Bounds at every coupling for a quadratic-plus-quartic potential in three dimensions

A particle in three dimensions has H = −∇² + V with V = 2r² + gr⁴ (ħ²/2m = 1). E₀ is its lowest energy with angular momentum ℓ = 3. Enclose E₀ for every g > 0 between two values of a single function.

Bounds are rounded outwards (lower ones down, upper ones up). Percentage gaps come from the rounded numbers as printed.

Writing ψ = r³Yf(r), with Y a spherical harmonic, makes f a radial function in 9 dimensions, with ∇²f = f″ + 8f′/r and weight r⁸.

With s = √⟨r²⟩, the uncertainty principle puts the kinetic energy at or above 81/(4s²), and ⟨r⁴⟩ ≥ s⁴. So E₀ ≥ ε(g), the minimum of Φ(s) = gs⁴ + 2s² + 81/(4s²). Setting Φ′ = 0 gives
  g = 81/(8s⁶) − 1/s² and ε = s² + 243/(8s²)
which is the global minimum, as Φ(t) − ε = (t² − s²)²[81/(4s⁴) + gt²]/t².

The state f = e^(−ar²/2) with a = 9/(2s²) saturates the first inequality, but has ⟨r⁴⟩ = 99/(4a²) = 11s⁴/9. So ε(g) ≤ E₀ ≤ ε(11g/9), and as g → ∞ the ratio of the bounds tends to (11/9)^(1/3) ≈ 1.07. At g = 1/10, 1 and 10, Φ is least near s = 1.677, 1.370 and 0.9858, and at 11/9 times those couplings near 1.659, 1.336 and 0.9553.

At three couplings, the last bounds on E₀ and their gap as a share of the kinetic energy are
g | lower | upper | numerical (uncertified) | kinetic energy (uncertified) | gap
1/10 | 13.616 | 13.788 | 13.783 | 7.35 | 2.3%
1 | 18.06 | 18.81 | 18.76 | 11.3 | 6.6%
10 | 32.22 | 34.20 | 34.03 | 22.1 | 9.0%